Bosons with frustrated hopping on the hyperkagome lattice at filling 1

Each site of the infinite hyperkagome lattice (corner-sharing triangles in three dimensions) holds any number of bosons, n = b†b. A site has 4 neighbours.
H = Σ_⟨ij⟩ K_ij + Σ u_i, with K_ij = b_i†b_j + h.c. and u = (3/2)n(n − 1).
Bound e, the lowest energy per site at mean density ⟨n⟩ = 1.

Bounds and percentage ranges are rounded outwards (lower ends down, upper ends up). Gaps and other percentages come from the printed numbers.

Anderson's bound writes H as a sum of overlapping cluster Hamiltonians h, each at least its lowest level. A chemical potential handles the density: replacing u by v = u + 1.3n shifts e by 1.3. Each h conserves N = Σ n, so small N can be diagonalized (levels at or near the minimum are rounded down, to certified floors). For the tail of large N, h is bounded by a sum of one-site floors, since ±K_ij ≤ n_i + n_j.
A bond has h = K₁₂ + ¼(v₁ + v₂). On |0, 2⟩, |1, 1⟩, |2, 0⟩ it is [1.4, √2, 0; √2, 0.65, √2; 0, √2, 1.4]. For N = 0…4 the lowest levels are 0, −0.675, −1.0099, −0.987, −0.602. For whole n the floor is 0.375n² − 1.05n ≥ 0.7n − 2 on each end, so h ≥ 0.7N − 4, which is at least −0.5 from N = 5 on. So e ≥ −1.3 + 2 × (−1.0099) ≥ −3.320.

For the star of bonds around a site, let h be 0.59u + 0.7n at the centre, plus the mean of 0.41u + 0.95n + 2K over its 4 neighbours. For N = 0…8 the lowest levels are 0, −0.558, −0.92, −1.16, −1.3, −1.3512, −1.317, −1.201, −1.004, and none is below −0.729 from there to N = 11. For whole n the floor is 0.885n² − 2.185n ≥ 0.3n − 1.6 on the centre and 0.15375n² − 0.41625n ≥ 0.3n − 0.8175 on each of 4 tips, so h ≥ 0.3N − 4.87, which is at least −1.27 from N = 12 on. The stars add up to H with u replaced by u + 1.65n, so e ≥ −1.65 − 1.3512 ≥ −3.002.

Trial states bound e from above. The best Gutzwiller product of one-site states that was found has probabilities P(0), P(1), … ≈ 0.228, 0.563, 0.190, 0.018, 0.001, <0.001, … with |⟨b⟩| = 0.93; its phases are optimized over a 6-site cell. From its unrounded amplitudes, on-site energy 0.7422 and hopping −1.7257 give e ≤ −0.983. Products of clusters of 2 sites, holding 1/4 of the bonds, give −0.999. Those of 3 sites, holding 1/2 of the bonds, give −1.015.

In the table, a cluster's bonds first have equal weights within a class, each with its share of its ends. Then each u, n and bond gets its own weight. The chemical potential is optimized for every entry. Sectors up to the listed N are certified one by one. A star's rim is the bonds among its tips. An asterisk means that the tail's floor is reached, so a higher N could do better. Gaps from the reweighted bounds to −1.015 are relative to T = 1.71, the size of the hopping energy in the cluster product.
clusters | sites | N ≤ | states in the largest sector | e ≥ (equal) | e ≥ (reweighted) | gap | seconds
bonds | 2 | 24 | 25 | −3.320 | −3.320 | 135% | 0.2
pairs of adjacent bonds | 3 | 8 | 45 | −3.142 | −3.136 | 124% | 0.2
triangles | 3 | 8 | 45 | −1.405 | −1.405 | 23% | 0.08
stars | 5 | 13 | 2380 | −3.005 | −3.002 | 116% | 9
stars with their rims | 5 | 13 | 2380 | −1.524* | −1.420* | 24% | 11

At the optimum the 3-site cluster has N = 3, and P(n) ≈ 0.110, 0.791, 0.087, 0.012, <0.001, …, against 0.214, 0.588, 0.182, 0.016, <0.001, … in the cluster product. Thus −1.405 ≤ e ≤ −1.015, and the Gutzwiller bound is too high by 1.8% to 25% of T.

With the hopping scaled by s, using reweighted triangles:
s | e ≥ | Gutzwiller e ≤ | its largest |⟨b⟩|
1/4 | −0.203 | 0.000 | 0
1/2 | −0.562 | −0.201 | 0.80
3/4 | −0.971 | −0.566 | 0.89
5/4 | −1.854 | −1.424 | 0.95
3/2 | −2.315 | −1.880 | 0.96
2 | −3.257 | −2.817 | 0.97
As e is concave in s, the true hopping energy at s = 1 is at least (−3.257 + 1.015)/1 = −2.242 and at most (−1.015 + 0.203)/0.75 < −1.082.